Ising model on the triangular lattice, with J₁, J₃ and J₄

The infinite triangular lattice consists of the integer points (x, y), with metric R² = x² + xy + y². Each site has a spin σ = ±1, and H = Σ J σᵢσⱼ, counting each pair once, with couplings labelled by symmetry class.

class | R² | example | pairs per site
1 | 1 | (0,0) to (1,0) | 3
3 | 4 | (0,0) to (2,0) | 3
4 | 7 | (0,0) to (2,1) | 6

Bound the ground-state energy per site, E₀, for (J₁, J₃, J₄) = (−6, 1, 1), (−6, 4, 3), (5, 1, −1), (1, 1, 1), (−6, −1, 1) and (3, −1, −1).

With spatial averages C = ⟨σᵢσⱼ⟩, the energy per site is E = 3J₁C₁ + 3J₃C₃ + 6J₄C₄. An inequality that holds in every state of a small cluster can be averaged over all the cluster's symmetry images. That makes it a linear constraint on these moments in any configuration, periodic or not. Below, a, b, c, … are the values on a cluster's sites, in order, and brackets give the classes of their pairs. Each step adds a constraint that the last optimum violates, and minimizes E again. The steps were picked from a wider search, with the final certificate known.

For (−6, 1, 1), E = −18C₁ + 3C₃ + 6C₄. Term by term, E ≥ −27 at the moments (C₁, C₃, C₄) = (1, −1, −1).
On the straight row a (0,0), b (1,0), c (2,0) [ab, bc in class 1; ac in 3], ⟨(a−b+c)²⟩ = 3 − 4C₁ + 2C₃ ≥ 1, as the sum is odd, so L₁ = 1 − 2C₁ + C₃ ≥ 0. It was −2 at the last optimum; now linear programming gives E ≥ −21 at (1, 1, −1).
On the triangle a (0,0), b (0,1), c (2,1) [ab in 1; bc in 3; ac in 4], (a−b+c)² ≥ 1 gives L₂ = 1 − C₁ − C₃ + C₄ ≥ 0. It was −2; now E ≥ −13 at (1/3, −1/3, −1).
On (3,0), (0,1), (1,3) [all pairs in class 4], (a+b+c)² ≥ 1 gives L₃ = 1 + 3C₄ ≥ 0. It was −2; now E ≥ −35/3 at (5/9, 1/9, −1/3).
The certificate is E + 35/3 = 7L₁ + 4L₂ + (2/3)L₃, in which no term is negative. From above, a search of periodic cells suggests σ = −1 only where y ≡ 0, 1, 2 mod 6 (6-site cell). Per cell 4 of 18, 8 of 18 and 24 of 36 pairs are antiparallel, which matches the optimum, so E₀ = −35/3.
Relative to the ordering energy (a uniformly random configuration’s energy minus this one’s), 35/3, the gap went 131%, 80%, 11%, 0, and dropping one constraint reopens it to 97% (L₁), 46% (L₂) or 11% (L₃). For general couplings the multipliers are J₃ − J₁ on L₁, −J₁ − 2J₃ on L₂ and (J₁ + 2J₃ + 6J₄)/3 on L₃. Varying J₄ alone, the proof holds for J₄ ≥ 2/3. Below 2/3 the structure is beaten by σ = +1 everywhere, with moments (1, 1, 1).

For (−6, 4, 3), E = −18C₁ + 12C₃ + 18C₄. With L₁ to L₃, E ≥ −18 at (0, −1, −1/3).
On (0,0), (2,0), (0,2) [all pairs in class 3], (a+b+c)² ≥ 1 gives L₄ = 1 + 3C₃ ≥ 0. It was −2; now E ≥ −16 at (1/3, −1/3, −1/3).
The certificate is E + 16 = 9L₁ + 6L₃ + L₄. Take σ = −1 only where y ≡ 0, 1 mod 4 (4-site cell). Per cell 4 of 12, 8 of 12 and 16 of 24 pairs are antiparallel, which matches the optimum, so E₀ = −16.
Relative to the ordering energy, 16, the gap went 13%, 0, and dropping one constraint reopens it to 75% (L₁), 75% (L₃) or 13% (L₄). The simpler choice of σ = +1 only where x − y ≡ 0 mod 3 (3-site √3×√3 cell) has moments (−1/3, −1/3, −1/3), so the certificate's nonzero term is L₁ = 4/3, and it lies 9·(4/3) = 12 above the lower bound.

For (5, 1, −1), E = 15C₁ + 3C₃ − 6C₄. With L₁ to L₄, E ≥ −22 at (−1, −1/3, 1).
On (0,0), (1,0), (0,1) [all pairs in class 1], (a+b+c)² ≥ 1 gives L₅ = 1 + 3C₁ ≥ 0. It was −2; now E ≥ −12 at (−1/3, −1/3, 1).
On (0,0), (2,1), (1,2) [bc in 1; ab, ac in 4], (b+c−a)² ≥ 1 gives L₆ = 1 + C₁ − 2C₄ ≥ 0. It was −4/3; now E ≥ −8 at (−1/3, −1/3, 1/3).
The certificate is E + 8 = L₄ + 4L₅ + 3L₆. Take σ = −1 only where x − y ≡ 0, 1 mod 4 (4-site cell). Per cell 8 of 12, 8 of 12 and 8 of 24 pairs are antiparallel, which matches the optimum, so E₀ = −8.
Relative to the ordering energy, 8, the gap went 175%, 50%, 0, and dropping one constraint reopens it to 25% (L₄), 100% (L₅) or 50% (L₆). As C₄ = 1/3 + (1/6)L₅ − (1/2)L₆, any configuration within ε of E₀ has 1/3 − (1/6)ε ≤ C₄ ≤ 1/3 + (1/24)ε.

For (1, 1, 1), E = 3C₁ + 3C₃ + 6C₄. With L₁ to L₆, E ≥ −4 at (−1/3, −1/3, −1/3).
The certificate is E + 4 = 2L₃ + L₄ + L₅. Take σ = +1 only where x − y ≡ 0 mod 3 (3-site √3×√3 cell). Per cell 6 of 9, 6 of 9 and 12 of 18 pairs are antiparallel, which matches the optimum, so E₀ = −4.
Relative to the ordering energy, 4, dropping one constraint reopens the gap to 100% (L₃), 50% (L₄) or 50% (L₅). In this structure (0,1) and its periodic copies can each change at no cost, and no two share a term, so the residual entropy is at least (1/3) ln 2 per site.

For (−6, −1, 1), E = −18C₁ − 3C₃ + 6C₄. With L₁ to L₆, E ≥ −15 at (1, 1, 1).
The certificate is E + 15 = 3L₁ + 6L₂ + 6(1 − C₁). Take σ = +1 everywhere. Per cell 0 of 3, 0 of 3 and 0 of 6 pairs are antiparallel, which matches the optimum, so E₀ = −15.
Relative to the ordering energy, 15, dropping one constraint reopens the gap to 27% (L₁) or 53% (L₂). For general couplings the multipliers are 3J₃ + 6J₄ on L₁, 6J₄ on L₂ and −3J₁ − 6J₃ − 18J₄ on (1 − C₁). Varying J₄ alone, the proof holds for 1/2 ≤ J₄ ≤ 4/3. Above 4/3 the structure is beaten by σ = −1 only where y ≡ 0, 1, 2 mod 6 (6-site cell), with moments (5/9, 1/9, −1/3).

For (3, −1, −1), E = 9C₁ − 3C₃ − 6C₄. With L₁ to L₆, E ≥ −8 at (−1/3, 1, 1/3).
On the sites of L₂, (a+b−c)² ≥ 1 gives L₇ = 1 + C₁ − C₃ − C₄ ≥ 0. It was −2/3; now E ≥ −6 at (−1/3, 1/3, 1/3).
On a (0,−1), b (0,0), c (2,0), d (−1,1), e (1,1) [ab, bd, ce in 1; ad, be in a further class 2, with R² = 3; bc, de in 3; ac, ae, cd in 4], ⟨(a+b−c+d−e)²⟩ = 5 + 6C₁ − 4C₃ − 6C₄ ≥ 1, so L₈ = 2 + 3C₁ − 2C₃ − 3C₄ ≥ 0. It was −2/3; now E ≥ −5 at (−1/3, 0, 1/3).
On a (0,−1), b (1,0), c (2,0), d (0,1), e (1,1) [bc, bd, be, ce, de in 1; ab, cd in 2; ad in 3; ac, ae in 4], ⟨(b+c+d+e−a)²⟩ = 5 + 10C₁ − 2C₃ − 4C₄ ≥ 1, so L₉ = 2 + 5C₁ − C₃ − 2C₄ ≥ 0. It was −1/3; now E ≥ −60/13 at (−3/13, 1/13, 5/13).
On a (0,−1), b (2,−1), c (−1,0), d (0,0), e (2,0), f (−1,1), g (0,1), k (1,1), l (0,2), add these lines, whose means follow the arrows:
  2(ad + be + df) + ac + cd + cf + dg + ek + fg + gl → 13C₁
  ag + dl − (bg + el + fk) − 2(ab + de) → −5C₃
  −(ak + bc + bl + ck) − 2(ae + bf + ef) → −10C₄
  2af + bk + fl − (dk + eg) − 2bd → 0, in class 2
  al − ce → 0, in a further class 5, with R² = 9
Over 2⁹ states the least sum is −6, so L₁₀ = 6 + 13C₁ − 5C₃ − 10C₄ ≥ 0. It was −16/13; now E ≥ −4 at (−1/3, 1, −1/3).
The certificate is E + 4 = (2/5)L₅ + (3/5)L₁₀. Take σ = −1 only where y ≡ 0 mod 2 (2-site cell). Per cell 4 of 6, 0 of 6 and 8 of 12 pairs are antiparallel, which matches the optimum, so E₀ = −4.
Relative to the ordering energy, 4, the gap went 100%, 50%, 25%, 15%, 0, and dropping one constraint reopens it to 15% (L₁₀). Dropping just L₅ costs nothing. The simpler choice of σ = +1 everywhere has moments (1, 1, 1), so the certificate's nonzero terms are L₅ = 4 and L₁₀ = 4, and it lies (2/5)·4 + (3/5)·4 = 4 above the lower bound.

The searches whose results were kept took 0.6 s.